Gap at charge neutrality of a Dirac cone in a rectangular superlattice with plane group p2gg

In the infinite plane, H = σ·p + U + mσz with p = −i∇ and

U = 0.4 C₂
m = 0.2 − 0.5 C₁
C₁ = cos x cos y
C₂ = sin x sin 2y

The coordinates are the phases of the reciprocal basis vectors b₁ and b₂, the second anticlockwise of the first, and energies are in units of ħ|b₁| times the cone's velocity. Reciprocal vectors G = (h, j) have integer entries, and |G|² = h² + 0.75j². Number the bands in order as …, −1, 1, …, continuing from the bare cones. Bound Δ = min E₁(k) − max E₋₁(k).

Bounds, including those on ‖W‖ and |k| below, are rounded outwards (lower ones down, upper ones up). Percentages and bounds on Δ come from the printed numbers.

Subdivision bounds the two entries of W = U + mσz: −0.36 ≤ 0.2 − 0.5 C₁ + 0.4 C₂ ≤ 0.76 and −0.76 ≤ −0.2 + 0.5 C₁ + 0.4 C₂ ≤ 0.36. So ‖W‖ ≤ 0.76.

H has no lowest level, so a truncated matrix A gives no bound by itself. In the window |E| < 0.66, and for |k| ≤ 0.662, an omitted wave keeps a margin d = |G| − 0.662 − 0.76 − 0.66. If every d is positive, the omitted block of H − E has an inverse between ±1/d, even while W is being switched on. So by the Schur complement, with N states kept, bands −1 and 1 lie between levels N/2 and N/2 + 1 of A − R and the same levels of A + R, where R = Σ W|p⟩⟨p|W/d over the omitted states. A bound counts only if it falls inside the window. Where a coarse search puts the edges:

states | least d | E₋₁ at Γ, in A | certified | E₁ at Γ, in A | certified
18 | (√3 − 0.662) − 1.42 ≈ −0.35 | −0.1862 | no bound | 0.1862 | no bound
42 | (√6.75 − 0.662) − 1.42 ≈ 0.52 | −0.1830 | [−0.1857, −0.1802] | 0.1830 | [0.1802, 0.1857]
94 | (√13 − 0.662) − 1.42 ≈ 1.52 | −0.18307 | [−0.18313, −0.18300] | 0.18307 | [0.18300, 0.18313]

In A, E₋₁ is too low with 18 states, and E₁ is too high with 18 states. The lattice's symmetries, with the spin turned to match and time reversed for each reflection, leave 1/4 of the zone, a quadrilateral with corners Γ = (0, 0), Y = (0, 1/2), X = (1/2, 0) and S = (1/2, 1/2).

k | bare cones | E₋₁ | E₁
Γ | 0, 0 | [−0.184, −0.183] | [0.183, 0.184]
Y | −0.43, 0.43 | [−0.454, −0.453] | [0.453, 0.454]
X | −0.50, 0.50 | [−0.500, −0.499] | [0.499, 0.500]
S | −0.66, 0.66 | [−0.567, −0.565] | [0.565, 0.567]

A is affine in k. On a triangle, the top Ritz value of A + R in the centre's states up to band −1 is convex, and so greatest at a corner. Six triangles give E₋₁ ≤ −0.132:

corners | top Ritz value there
Γ, (0, 1/4), (1/4, 1/4) | −0.137, −0.256, −0.330
Γ, (1/4, 0), (1/4, 1/4) | −0.132, −0.280, −0.336
(0, 1/4), Y, (1/4, 1/4) | −0.267, −0.434, −0.318
(1/4, 0), X, (1/4, 1/4) | −0.290, −0.483, −0.326
(1/4, 1/4), Y, S | −0.349, −0.386, −0.524
(1/4, 1/4), X, S | −0.349, −0.449, −0.527

For E₁, add to A − R a large multiple of the projector on the centre's states up to band −1. By its rank, the least eigenvalue is still at most the level that bounds E₁. That is concave, and so least at a corner. Six triangles give E₁ ≥ 0.132:

corners | least eigenvalue there
Γ, (0, 1/4), (1/4, 1/4) | 0.136, 0.256, 0.330
Γ, (1/4, 0), (1/4, 1/4) | 0.132, 0.280, 0.335
(0, 1/4), Y, (1/4, 1/4) | 0.267, 0.433, 0.317
(1/4, 0), X, (1/4, 1/4) | 0.290, 0.483, 0.326
(1/4, 1/4), Y, S | 0.349, 0.385, 0.523
(1/4, 1/4), X, S | 0.349, 0.448, 0.527

Conversely, E₋₁ ≥ −0.18313 at Γ and E₁ ≤ 0.18313 there too, so Δ ≤ 0.36626. The slack is the distance to that, as a share of its size. Now bisect the worst cell repeatedly, each half keeping its parent's bound if that is better.

triangles | max E₋₁ ≤ | min E₁ ≥ | Δ ≥ | slack | time
6 + 6 | −0.132 | 0.132 | 0.264 | 28% | 0.2 s
24 + 24 | −0.18284 | 0.18284 | 0.36568 | 0.16% | 0.9 s

So 0.36568 ≤ Δ ≤ 0.36626. Discarding the cells whose bounds rule them out puts the maximum within 0.016 of Γ and the minimum within 0.016 of Γ, up to symmetry.